One hole at infinite repulsion on a graph of five sites and seven bonds

Four electrons, at most one to a site, move with the hopping T for each spin, whose one-particle matrix is also called T. For this Hamiltonian H, enclose the lowest eigenvalue E₀, and compare it with the fully polarized states, for
  (a) T = −(c₁†c₂ + c₁†c₃ + 2c₁†c₄ + c₂†c₃ + 2c₂†c₄ + 2c₃†c₄ + c₄†c₅ + h.c.)
  (b) T = −(c₁†c₂ + c₁†c₃ + c₁†c₄ + c₂†c₃ + c₂†c₄ + c₃†c₄ + 2c₄†c₅ + h.c.)
  (c) T = −(c₁†c₂ + c₁†c₃ + c₁†c₄ + c₂†c₃ + 3c₂†c₄ + 3c₃†c₄ + c₄†c₅ + h.c.)
  (d) T = −(c₁†c₂ + c₁†c₃ + 2c₁†c₄ + c₂†c₃ + 2c₂†c₄ + 2c₃†c₄ + 3c₄†c₅ + h.c.)

Bounds are rounded outwards (lower ones down, upper ones up). Percentages come from the rounded numbers as printed.

(a) Split a state by the hole's site. Each hop maps one part unitarily onto another, so by Cauchy–Schwarz the energy is at least that of one particle whose amplitudes are the parts' norms, with every hopping negative (Nagaoka). For a positive vector, the least ratio of image to vector bounds that matrix from below. The negative hoppings map (17, 17, 17, 23, 5) to (−80, −80, −80, −107, −23), so E₀ ≥ −80/17 ≥ −4.7059.

Among polarized electrons the hole moves with −T. For the hole's amplitudes x in a polarized state, xᵀ(3 − T)x = (1/3)(x₄ + 3x₅)² + (1/3)(3x₁ + x₂ + x₃ + 2x₄)² + (4/3)(x₂ + x₃ + x₄)² + (1/3)(2x₂ − x₃)² + x₃², so no polarized state lies below −3.

Pair the electrons instead, in singlets (i,j) = (c†ᵢ↑c†ⱼ↓ + c†ⱼ↑c†ᵢ↓)/√2, and add up one pairing for each site of the hole:
hole | singlets | amplitude a
1 | (2,5)(3,4) | 2
2 | (1,3)(4,5) | 1
3 | (1,4)(2,5) | 2
4 | (1,3)(2,5) | 3
5 | (1,3)(2,4) | 1
A hop moves one end of a singlet, and each loop of 2k sites by which two pairings differ gives their overlap a factor (−½)ᵏ⁻¹. The hops have the overlaps −1/2 on 1–2, 2–3; 1 on 1–3, 1–4, 2–4, 3–4, 4–5. So ⟨H⟩ = −2Σ |Tᵢⱼ|·overlap·aᵢaⱼ/Σ aᵢ² = −2(−1 + 4 + 12 − 1 + 6 + 12 + 3)/19 = −70/19 ≤ −3.6842, and no ground state is fully polarized.

Hence −4.7059 ≤ E₀ ≤ −3.6842, a gap of 28% of the trial energy's depth below the spectrum's mean (at 0). Numerically (uncertified) E₀ ≈ −3.7321, so the lower bound has 95% of the slack.

(b) The negative hoppings map (16, 16, 16, 22, 13) to (−54, −54, −54, −74, −44), so E₀ ≥ −44/13 ≥ −3.3847.

For the hole's amplitudes x in a polarized state, xᵀ(5/2 − T)x = (1/10)(4x₄ + 5x₅)² + (1/10)(5x₁ + 2x₂ + 2x₃ + 2x₄)² + (1/50)(6x₂ + 6x₃ + 5x₄)² + (3/1150)(23x₂ − 2x₃)² + (63/46)x₃², so no polarized state lies below −5/2.

Pair the electrons instead:
hole | singlets | amplitude a
1 | (2,3)(4,5) | 1
2 | (1,5)(3,4) | 2
3 | (1,5)(2,4) | 2
4 | (1,5)(2,3) | 4
5 | (1,4)(2,3) | 3
The hops have the overlaps −1/2 on 1–2, 1–3; 1 on 1–4, 2–3, 2–4, 3–4, 4–5. So ⟨H⟩ = −2(−1 − 1 + 4 + 4 + 8 + 8 + 24)/34 = −46/17 ≤ −2.7058, and no ground state is fully polarized.

Hence −3.3847 ≤ E₀ ≤ −2.7058, a gap of 25% of the trial energy's depth below the spectrum's mean (at 0). Numerically E₀ ≈ −2.7321, so the lower bound has 96% of the slack.

(c) The negative hoppings map (9, 15, 15, 19, 4) to (−49, −81, −81, −103, −19), so E₀ ≥ −49/9 ≥ −5.4445.

For the hole's amplitudes x in a polarized state, xᵀ(4 − T)x = (1/4)(x₄ + 4x₅)² + (1/4)(4x₁ + x₂ + x₃ + x₄)² + (1/56)(11x₂ + 11x₃ + 14x₄)² + (1/4984)(89x₂ − 79x₃)² + (30/89)x₃², so no polarized state lies below −4.

Pair the electrons instead:
hole | singlets | amplitude a
1 | (2,3)(4,5) | 0
2 | (1,5)(3,4) | 3
3 | (1,5)(2,4) | 3
4 | (1,5)(2,3) | 4
5 | (1,4)(2,3) | 1
The hops have the overlaps −1/2 on 1–2, 1–3; 1 on 1–4, 2–3, 2–4, 3–4, 4–5. So ⟨H⟩ = −2(9 + 36 + 36 + 4)/35 = −34/7 ≤ −4.8571, and no ground state is fully polarized.

Hence −5.4445 ≤ E₀ ≤ −4.8571, a gap of 12% of the trial energy's depth below the spectrum's mean (at 0). Numerically E₀ ≈ −4.8692, so the lower bound has 98% of the slack.

(d) The negative hoppings map (14, 14, 14, 23, 13) to (−74, −74, −74, −123, −69), so E₀ ≥ −123/23 ≥ −5.3479.

For the hole's amplitudes x in a polarized state, xᵀ(9/2 − T)x = (1/2)(2x₄ + 3x₅)² + (1/10)(4x₁ + 4x₂ + 4x₃ + 5x₄)² + (1/290)(29x₁ − 6x₂ − 6x₃)² + (7/1334)(23x₂ − 6x₃)² + (119/46)x₃², so no polarized state lies below −9/2.

Pair the electrons instead:
hole | singlets | amplitude a
1 | (2,4)(3,5) | 3
2 | (1,4)(3,5) | 3
3 | (1,2)(4,5) | 2
4 | (1,2)(3,5) | 6
5 | (1,2)(3,4) | 4
The hops have the overlaps 1 on 1–2, 1–4, 2–4, 3–4, 4–5; −1/2 on 1–3, 2–3. So ⟨H⟩ = −2(9 − 3 + 36 − 3 + 36 + 24 + 72)/74 = −171/37 ≤ −4.6216, and no ground state is fully polarized.

Hence −5.3479 ≤ E₀ ≤ −4.6216, a gap of 16% of the trial energy's depth below the spectrum's mean (at 0). Numerically E₀ ≈ −4.6458, so the lower bound has 97% of the slack.